Closing an energy window from both sides: 7 electrons in 6 orbitals of the radical anion of cis-hexatriene with its C3–C4–C5–C6 dihedral at 60°

C₆H₈⁻, the radical anion of cis-hexatriene (SMILES C=C/C=C\C=C, with its heavy atoms numbered from the left), turned about its C4–C5 bond so that the dihedral C3–C4–C5–C6 is 60° (from 180°). Bond lengths in Å: C3–C4 1.40; C5–C6 1.37; C6–H14 1.08. We keep 7 electrons in 6 delocalized ROHF/6-31G* orbitals of the doublet, named by their main parts, and freeze the other 38. Filled in the mean field: 1 = σ(C6–H14), 2 = π(C5–C6) + π(C3–C4), 3 = π(C5–C6) − π(C3–C4). Half filled: 4 = p(C1) − p(C3) + p(C4). Empty: 5 = π*(C5–C6), 6 = σ*(C6–H14).

H = Σ h_pq E_pq + ½ Σ (pq|rs)(E_pq E_rs − δ_qr E_ps), where E_pq = a_p†a_q + b_p†b_q, and a and b annihilate up and down electrons. Our bounds are for this finite model, defined by these rounded integrals, with h_pq = h_qp, (pq|rs) = (qp|rs) = (rs|pq) and all others zero. Repulsion integrals under 10 were replaced by their mean field. All energies are in millihartree.
h11 = −2391, h22 = −1857, h33 = −1729, h44 = −1235, h55 = −1655, h66 = −1527, h12 = −12, h13 = 11, h14 = 2, h16 = −211, h23 = −191, h24 = −20, h25 = 61, h34 = 155, h35 = 78, h45 = −137, h46 = 30
(11|11) = 692, (11|22) = 276, (11|33) = 251, (11|44) = 161, (11|55) = 345, (11|66) = 642, (22|22) = 342, (22|33) = 314, (22|44) = 253, (22|55) = 372, (22|66) = 283, (33|33) = 320, (33|44) = 270, (33|55) = 313, (33|66) = 258, (44|44) = 292, (44|55) = 231, (44|66) = 166, (55|55) = 466, (55|66) = 355, (66|66) = 646
(12|12) = 10, (13|13) = 11, (15|15) = 18, (16|16) = 156, (23|23) = 103, (24|24) = 42, (25|25) = 75, (34|34) = 53, (35|35) = 58, (45|45) = 27, (56|56) = 14
(11|12) = 12, (11|13) = −11, (11|23) = 109, (11|24) = −21, (11|25) = −61, (11|34) = −51, (11|35) = −75, (11|45) = 59, (11|46) = −14, (22|16) = 50, (22|23) = 26, (22|24) = 27, (22|25) = 17, (22|34) = −33, (22|35) = 19, (22|45) = 17, (33|16) = 45, (33|23) = −15, (33|34) = −12, (44|16) = 21, (44|23) = −54, (44|24) = 10, (44|34) = 12, (44|35) = 21, (44|45) = −27, (55|16) = 73, (55|23) = 85, (55|24) = 31, (55|25) = 36, (55|34) = −49, (55|35) = 15, (55|45) = 49, (66|12) = 10, (66|13) = −10, (66|23) = 110, (66|24) = −19, (66|25) = −62, (66|34) = −51, (66|35) = −74, (66|45) = 59, (66|46) = −13
(12|15) = −12, (13|15) = −13, (13|56) = −10, (15|56) = 14, (16|23) = 28, (16|25) = −22, (16|34) = −12, (16|35) = −24, (16|45) = 16, (23|24) = −12, (23|34) = −24, (23|35) = −32, (23|45) = 48, (24|25) = 15, (24|34) = −32, (24|35) = 36, (25|34) = 18, (25|35) = 49, (35|45) = −17

We want a narrow window on the energy E of the lowest doublet. Is the lower bound or the trial state more at fault? The variational 2-RDM (two-electron reduced density matrix) lower bound, or bootstrap, is a semidefinite program. Its unknowns are the one- and two-body moments (expectation values), and it minimizes ⟨H⟩ under conditions that the true state meets. The moments that it finds, the minimizer, need not be those of any state. They can be taken real, and averaged over spin rotations. For an open shell, averaging over rotations makes the program smaller but the bound weaker. We start with the sum rules ⟨N⟩ = 7, ⟨E_pq N⟩ = 7⟨E_pq⟩ and ⟨S²⟩ = ¾, and with ⟨O†O⟩ ≥ 0 for every O that removes two electrons (the P condition), adds two (Q) or moves one (G). At each step we try further conditions, going on to larger ones, up to a limit, if none gains much. We shortlist them by their results, and from that list keep the cheapest that gains at least nine tenths as much as the best. We then try some larger trial states, and take the smallest that would gain more than that condition did. As if full CI were out of reach, we allow at most 178 coefficients.

For orbital 1, say, α1 = a1†a1, β1 = b1†b1, α1′ = 1 − α1, n1 = E11, m1 = 2 − n1, q1 = n1 − 1, S1 is its spin, and z1 and s1 project on zero and single occupation. A configuration lists the number of electrons in each orbital. The upper bound comes from a cheap configuration-interaction (CI) trial state, here CI in the configurations 222100, 022102, 202120, 211120, 220120 and 211210, at −7480.493. Its main configurations, with their weights rounded down, are 222100 96.5%, 211120 0.89%, 202120 0.88%, 022102 0.70%, 220120 0.51%, 211210 0.46%. We start from the minimizer's likeliest configuration, and add others, now and later, in order of their gains in perturbation theory. Numbers are computed in floating point unless they are called proved. Proved bounds are rounded outwards. Unproved energies and gains can be off by 1 in their last digit, as we round them so that they add up. Working uses the printed numbers, an expectation value given without working uses the unrounded moments, and a 0 may be a small number rounded.

Step 1. P, Q and G give −7487.468, which leaves a gap of 6.975. We show a few of the moments, rounded, in units of 10⁻⁴. We mostly pick ones that differ a lot from the trial state's, or that a test below depends on.
moment | meaning | trial state | minimizer
s4 | orbital 4 singly occupied | 9954 | 9876
m1n6 | holes in σ(C6–H14) times electrons in σ*(C6–H14) | 282 | 333
n5n6 | electrons in π*(C5–C6) times electrons in σ*(C6–H14) | 0 | 198
S2·S4 | spin correlation of orbital 2 and orbital 4 | −1 | 21
S4·S6 | spin correlation of orbital 4 and σ*(C6–H14) | 0 | 19
E61E52 | electrons from σ(C6–H14) to σ*(C6–H14) and from orbital 2 to π*(C5–C6) | 0 | 593
E61E53 | electrons from σ(C6–H14) to σ*(C6–H14) and from orbital 3 to π*(C5–C6) | 0 | 575
Against the trial state, the minimizer changes the terms of H that move no electrons by +10.98. Among the others, it saves most on moving two electrons from σ(C6–H14) and orbital 3 to π*(C5–C6) and σ*(C6–H14) (−2.76), then two electrons from σ(C6–H14) and orbital 2 to π*(C5–C6) and σ*(C6–H14) (−2.61), then two electrons from orbitals 2 and 3 to orbital 4 and π*(C5–C6) (−1.56).

Erdahl's T1 condition is ⟨O†O + OO†⟩ ≥ 0 for any sum O of products of three annihilators. The three-body terms cancel. T2 is like T1, but for products of a creator followed by two annihilators. The negative eigenvalues of the whole T1 matrix, over spin orbitals, add up to −849 in those units, with most weight on products of the orbitals 245 (12%), 126 (10%), 345 (9%) and 136 (9%). Those of T2 add up to −3814, led by 5†16 (6%), 5†25 (4%), 5†45 (4%) and 5†35 (4%).

To find the numbered tests, we scan thousands of simple inequalities at the minimizer, and pick a few that it breaks, favouring short ones with a large estimated gain.

(1) While orbital 4 holds one electron, the other orbitals have spin 0 or 1, to make ½ in all. Then S4·S = ½(S² + S4² − (S − S4)²) is ¾ or −¼. So S4·S ≤ ¾ s4.
⟨S4·S⟩ = ⟨¾ s4 + S1·S4 + S2·S4 + S3·S4 + S4·S5 + S4·S6⟩ = ¾(9876) + 13 + 21 + 16 + (−30) + 19 = 7446
⟨¾ s4 − S4·S⟩ = ¾(9876) − 7446 = −39, which is impossible. The trial state gives 0.

(2) X = α1′ + β1′ + α5 − α6 − β6 takes integer values, so X(X − 1) ≥ 0.
⟨½X(X − 1)⟩ = ⟨α6 + β6 + α1′β1′ + α1′α5 + β1′α5 − α1′α6 − β1′α6 − α1′β6 − β1′β6 − α5α6 − α5β6 + α6β6⟩ = 88 + 88 + 82 + 33 + 29 − 88 − 78 − 78 − 88 − 51 − 48 + 76 = −35, which is impossible. The trial state gives 0.

T2′ extends T2 by letting each of its two squares add its own single annihilators, on any of the same orbitals, to O. Braces limit O to some orbitals. Three sets in braces give the orbitals for each of O's three factors. We can ask that a few orbitals have a positive reduced density matrix, with only the electron numbers and spins that the other orbitals can complete. Its higher moments are new unknowns, shared with any other condition on those orbitals.
A condition's cost is its number of Lagrange multipliers: one for an equation or inequality, and r(r + 1)/2 for each spin block with r rows, which makes 2034 for P, Q and G. Its least eigenvalue is that of its matrix at the current minimizer, in the moments' units, with a row for each distinct product of operators. Its gain is the rise in the bound when we add it and solve again. A density matrix has a row for each allowed state. Higher moments are chosen to make the least eigenvalue as large as possible, even where kept conditions share them.
To search for good orbitals for a type of condition, we estimate the gains of many choices, solve with up to three of the most promising, and list the best. Other candidates may just take the orbitals of a numbered test. In all we solve with 12 conditions, and list 6.
condition | cost | least eigenvalue | gain
(1) alone | 1 | – | 0.177
(2) alone | 1 | – | 0.208
T2′ on {4,5}†{4}{4,5} | 58 | −19 | 0.034
(2) for every choice of orbitals | 60 | – | 0.216
density matrix of {1,5,6} | 104 | −2.1 | 0.571
T1 on {2,3,4,5} | 220 | −74 | 0.976
We keep T1 on {2,3,4,5}, and the gap falls to 5.999.

We can also lower the upper bound. The trial state has 8 coefficients, one for each spin-adapted configuration, and we try some with more.
trial state | coefficients | fall in energy
the same CI with 121111, 112111, 202210, 221020, 122011, 221110, 121201 and 002122 added | 27 | 3.315
CI with a fixed number of electrons in each group of orbitals (2 in {1,6}, 2 in {2,5}, 3 in {3,4}) | 34 | −9.656
CISD (up to two electrons moved from 222100) | 87 | 3.552
multireference CISD (up to two electrons moved from 222100, 211120 or 202120) | 166 | 4.042
We move to the same CI with 121111, 112111, 202210, 221020, 122011, 221110, 121201 and 002122 added, at −7483.808, and the gap falls to 2.684.

Step 2.
moment | meaning | trial state | minimizer
z1 | σ(C6–H14) empty | 69 | 82
m1n5 | holes in σ(C6–H14) times electrons in π*(C5–C6) | 16 | 137
n5n6 | electrons in π*(C5–C6) times electrons in σ*(C6–H14) | 16 | 143
S1·S6 | spin correlation of σ(C6–H14) and σ*(C6–H14) | −11 | −13
E42E53 | electrons from orbital 2 to orbital 4 and from orbital 3 to π*(C5–C6) | −773 | −974

The negative eigenvalues of T1 add up to −464, led by 146 (16%), 156 (10%), 136 (9%) and 256 (7%). Those of T2 add up to −2516, led by 5†16 (5%), 5†35 (4%), 1†16 (3%) and 5†25 (3%).

(3) The spin of σ*(C6–H14) can couple to σ(C6–H14) only while that holds one electron, and S1·S6 is −¾ in a singlet and ¼ in a triplet. So S1·S6 ≥ −¾ s1.
⟨¾ s1 + S1·S6⟩ = ¾(13) + (−13) = −3.25, which is impossible. The trial state gives 0.1.

(4) W = 3 S1·S6 − S1·S4 vanishes unless σ(C6–H14) has an unpaired electron. If only orbital 6 has one too, W ≥ −9/4, and if only 4 has, W ≥ −¼. If both have, W is ½ in the quartet and −½ ± ½√13 in the doublets. So, rounding down, W ≥ −(19/8) s1.
⟨(19/8) s1 + 3 S1·S6 − S1·S4⟩ = (19/8)(13) + 3(−13) − 20 ≈ −28.1, which is impossible. The trial state gives 2.1.

We solve with 12 conditions, and list 6.
condition | cost | least eigenvalue | gain
(4) alone | 1 | – | 0.048
(3) for every choice of orbitals | 30 | – | 0.069
density matrix of {1,5,6} | 104 | −1.9 | 0.423
(4) for every choice of orbitals | 120 | – | 0.107
T1 on {1,4,5,6} | 220 | −32 | 0.370
T1 on {5,6}{1,5,6}{1,2,3,4,6} | 583 | −34 | 0.677
We keep T1 on {5,6}{1,5,6}{1,2,3,4,6}, and the gap falls to 2.007.

trial state | coefficients | fall in energy
the same CI with 011122 and 022120 added | 30 | 0.326
CI with at most one singly occupied orbital | 60 | −13.963
multireference CISD (up to two electrons moved from 222100, 211120 or 202120) | 166 | 0.727
CISDT (up to three electrons moved from 222100) | 172 | 0.376
We move to multireference CISD (up to two electrons moved from 222100, 211120 or 202120), at −7484.535, and the gap falls to 1.280.

Step 3. The unit is now 10⁻⁵.
moment | meaning | trial state | minimizer
z1 | σ(C6–H14) empty | 709 | 771
m1n5 | holes in σ(C6–H14) times electrons in π*(C5–C6) | 231 | 1644
n5n6 | electrons in π*(C5–C6) times electrons in σ*(C6–H14) | 200 | 1585
S3·S6 | spin correlation of orbital 3 and σ*(C6–H14) | 5 | 25
E42E53 | electrons from orbital 2 to orbital 4 and from orbital 3 to π*(C5–C6) | −8121 | −9466
Against the trial state, the minimizer changes the terms of H that move no electrons by +2.65. Among the others, it saves most on moving two electrons from orbitals 2 and 3 to orbital 4 and π*(C5–C6) (−0.79), then a pair from σ(C6–H14) to σ*(C6–H14) (−0.72), then a pair from orbital 3 to π*(C5–C6) (−0.50).

The negative eigenvalues of T1 add up to −2772, led by 356 (7%), 156 (7%), 236 (7%) and 155 (6%). Those of T2 add up to −17436, led by 6†16 (4%), 1†16 (3%), 5†26 (3%) and 5†36 (3%).

(5) Let T = S1 + S6, the spin of σ(C6–H14) and σ*(C6–H14), and R = S − T. They must couple to spin ½, so T·S = ½(S² + T² − R²) is 0 if T² = 0, and otherwise has these ranges: T² = ¾, −¼ to ¾; T² = 2, −½ to 1. So T² − T·S ≥ 0.
⟨T·R⟩ = ⟨S1·S2 + S1·S3 + S1·S4 + S1·S5 + S2·S6 + S3·S6 + S4·S6 + S5·S6⟩ = 9 + 7 + 10 + 11 + 3 + 25 + 9 + (−15) = 59
With T·S = T² + T·R, ⟨T² − T·S⟩ = ⟨−T·R⟩ = −59, which is impossible. The trial state gives 1.4.

(6) This tests the amplitude for moving an electron from σ(C6–H14) to σ*(C6–H14) with the T2 operators u = b1†a1a6, v = b5†a1a5 and w = b3†a1a5, writing (u,v) for ⟨u†v + vu†⟩.
(u,u) = ⟨α1β1′α6 + α1′β1α6′⟩ = ⟨α1′ − α1′β1′ − α1′α6 + β1′α6⟩ = 853 − 771 − 835 + 747 = −6, which is already impossible
(v,v) = ⟨α1α5β5′ + α1′α5′β5⟩ = ⟨α5 − α1′α5 + α1′β5 − α5β5⟩ = 3008 − 407 + 415 − 2634 = 382
(w,w) = ⟨α1β3′α5 + α1′β3α5′⟩ = ⟨α1′ − α1′β3′ − α1′α5 + β3′α5⟩ = 853 − 307 − 407 + 1219 = 1358
(u,v) = ⟨−a6†b5†b1a5⟩ = 44
(u,w) = ⟨−a6†b3†b1a5⟩ = −53
(v,w) = ⟨b5†b3α1′ − b5†b3α5⟩ = −12 − (−279) = 267
For O = 15u − 2v + w, (O,O) = 225(−6) + 4(382) + 1358 − 60(44) + 30(−53) − 4(267) = −3762, which is impossible. The trial state gives 2022.

Doublet or quartet limits O to that spin. Three-positivity is ⟨O†O⟩ ≥ 0 for every O with terms of degree one and three, with the three-body moments as new unknowns.
We solve with 24 conditions, and list 9. From a long list like this one we also drop some at random, but never the best of all.
condition | cost | least eigenvalue | gain
(5) alone | 1 | – | 0.027
(6) with any coefficients | 6 | −18 | 0.023
(5) for every choice of orbitals | 15 | – | 0.027
density matrix of {1,5,6} | 104 | −13 | 0.145
density matrix of {2,3,4,5} | 846 | −3.7 | 0.503
three-positivity on {1,5,6} | 1094 | −143 | 0.140
quartet T2 on {1,2,3,4,5,6}†{1,3,5,6}{2,3,5,6} | 1830 | −151 | 0.209
T1 on {1,3,5,6}{3,4,5,6}{1,2,3,5,6} | 1980 | −181 | 0.190
all of T1 | 2695 | −250 | 0.318
We keep the density matrix of {2,3,4,5}, and the gap falls to 0.777.

trial state | coefficients | fall in energy
the same CI with 020122, 011212 and 021112 added | 171 | 0.228
the same CI with 020122, 011212, 021112, 002212, 021022, 022012, 012112 and 020212 added | 177 | 0.269
The condition gained more, so the trial state stays.

Step 4.
moment | meaning | trial state | minimizer
z1 | σ(C6–H14) empty | 709 | 754
m2n6 | holes in orbital 2 times electrons in σ*(C6–H14) | 95 | 1442
n5n6 | electrons in π*(C5–C6) times electrons in σ*(C6–H14) | 200 | 1656
S1·S6 | spin correlation of σ(C6–H14) and σ*(C6–H14) | −117 | −126
E61² | a pair from σ(C6–H14) to σ*(C6–H14) | −16569 | −17056

The negative eigenvalues of T1 add up to −2271, led by 236 (12%), 226 (12%), 155 (9%) and 246 (7%). Those of T2 add up to −14776, led by 5†26 (6%), 2†15 (6%), 6†16 (5%) and 1†16 (4%).

(7) W = 3 S1·S6 − S1·S5 vanishes unless σ(C6–H14) has an unpaired electron. If only orbital 6 has one too, W ≥ −9/4, and if only 5 has, W ≥ −¼. If both have, W is ½ in the quartet and −½ ± ½√13 in the doublets. So, rounding down, W ≥ −(19/8) s1.
⟨(19/8) s1 + 3 S1·S6 − S1·S5⟩ = (19/8)(156) + 3(−126) − 16 = −23.5, which is impossible. The trial state gives 17.8. Mixing in 23.5/41.3 ≈ 57% of the trial state would repair it, so alone it can close at most that much of the gap.

We solve with 8 conditions, and list 6.
condition | cost | least eigenvalue | gain
(7) alone | 1 | – | 0.005
(7) for every choice of orbitals | 120 | – | 0.005
density matrix of {1,2,5,6} | 846 | −9.3 | 0.183
T2′ on {1,2,3,4,5}†{5,6}{1,5,6} | 1498 | −83 | 0.104
doublet T1 | 2485 | −407 | 0.185
all of T1 | 2695 | −407 | 0.186
We keep the density matrix of {1,2,5,6}, and the gap falls to 0.594.

trial state | coefficients | fall in energy
the same CI with 020122, 011212 and 021112 added | 171 | 0.228
the same CI with 020122, 011212, 021112, 002212, 021022, 022012, 012112 and 020212 added | 177 | 0.269
We move to the same CI with 020122, 011212 and 021112 added, at −7484.763, and the gap falls to 0.366.

Step 5.
moment | meaning | trial state | minimizer
m1m3 | holes in σ(C6–H14) times holes in orbital 3 | 129 | 590
m1q4 | holes in σ(C6–H14) times excess electrons in orbital 4 | 2 | 455
m3n5 | holes in orbital 3 times electrons in π*(C5–C6) | 4976 | 5088
q4n6 | excess electrons in orbital 4 times electrons in σ*(C6–H14) | 0 | 444
E61² | a pair from σ(C6–H14) to σ*(C6–H14) | −16844 | −16992
Against the trial state, the minimizer changes the terms of H that move no electrons by +0.88. Among the others, it saves most on moving a pair from σ(C6–H14) to σ*(C6–H14) (−0.23), then two electrons from σ(C6–H14) and orbital 4 to π*(C5–C6) and σ*(C6–H14) (−0.15), then a pair from orbital 3 to π*(C5–C6) (−0.13).

The negative eigenvalues of T1 add up to −997, led by 356 (36%), 146 (13%), 136 (9%) and 156 (6%). Those of T2 add up to −4659, led by 1†35 (9%), 6†16 (7%), 4†16 (4%) and 1†16 (4%).

(8) This tests the amplitude for moving two electrons from orbitals 2 and 4 to orbital 3 and π*(C5–C6) with the T2 operators u = a1†a3a5, v = a1†a2a4 and w = a1†a2a5.
(u,u) = ⟨α1′α3α5 + α1α3′α5′⟩ = ⟨α3′ − α1′α3′ + α1′α5 − α3′α5⟩ = 1451 − 147 + 84 − 1369 = 19
(v,v) = ⟨α1′α2α4 + α1α2′α4′⟩ = ⟨α2′ − α1′α2′ + α1′α4 − α2′α4⟩ = 1768 − 44 + 528 − 1058 = 1194
(w,w) = ⟨α1′α2α5 + α1α2′α5′⟩ = ⟨α2′ − α1′α2′ + α1′α5 − α2′α5⟩ = 1768 − 44 + 84 − 1554 = 254
(u,v) = ⟨a3†a5†a4a2⟩ = −197
(u,w) = ⟨−a3†a2 + a3†a2α1′ + a3†a2α5⟩ = −(−1399) + (−65) + (−1333) = 1
(v,w) = ⟨a5†a4α1′ − a5†a4α2′⟩ = 86 − 317 = −231
For O = 5u + v + w, (O,O) = 25(19) + 1194 + 254 + 10(−197) + 10(1) + 2(−231) = −499, which is impossible. The trial state gives 1967. So alone it can close at most 499/2466 ≈ 20% of the gap.

We solve with 6 conditions, and list 5.
condition | cost | least eigenvalue | gain
(8) alone | 1 | – | 0.001
T2 on {1}†{2,3}{4,5} | 46 | −19 | 0.001
density matrix of {1,4,5,6} | 846 | −3.3 | 0.080
doublet T1 | 2485 | −145 | 0.042
all of T1 | 2695 | −145 | 0.044
We keep the density matrix of {1,4,5,6}, and the gap falls to 0.286.

trial state | coefficients | fall in energy
the same CI with 021022, 002212 and 022012 added | 174 | 0.031
The condition gained more, so the trial state stays.

We stop here, as the gap is under 0.3.

These five additions cost 3341. Leaving out each addition in turn would lose 0.000, 0.028, 0.472, 0.048 and 0.080. So T1 on {2,3,4,5} could now be dropped. For comparison, with the last trial state, P, Q and G would leave 0.734 with all of T1 at a cost of 2695, or 0.119 with all of T2′ at a cost of 30201.

For the member of the multiplet with Sz = S, which S₊ annihilates, instead of the average over rotations, P, Q and G alone would cost 5772 and leave an energy gap of 1.004.

For the conditions that we kept, the Lagrange multipliers write H as a constant plus terms with nonnegative expectation values (a sum-of-squares certificate, too long to print). Rounding them and the trial state, checking in exact arithmetic and rounding the result outwards proves −7485.049 ≤ E ≤ −7484.763.
Evaluating the certificate in the trial state shows where the remaining gap is, rounded so as to add up: 0.002 in P, 0.008 in Q, 0.188 in G, 0.012 in T1 on {5,6}{1,5,6}{1,2,3,4,6}, 0.033 in the density matrix of {2,3,4,5}, 0.025 in the density matrix of {1,2,5,6} and 0.018 in the density matrix of {1,4,5,6}. The other condition has under 0.001. Full CI, which is affordable here, gives −7484.812, so 0.049 of the gap is the trial state's own error.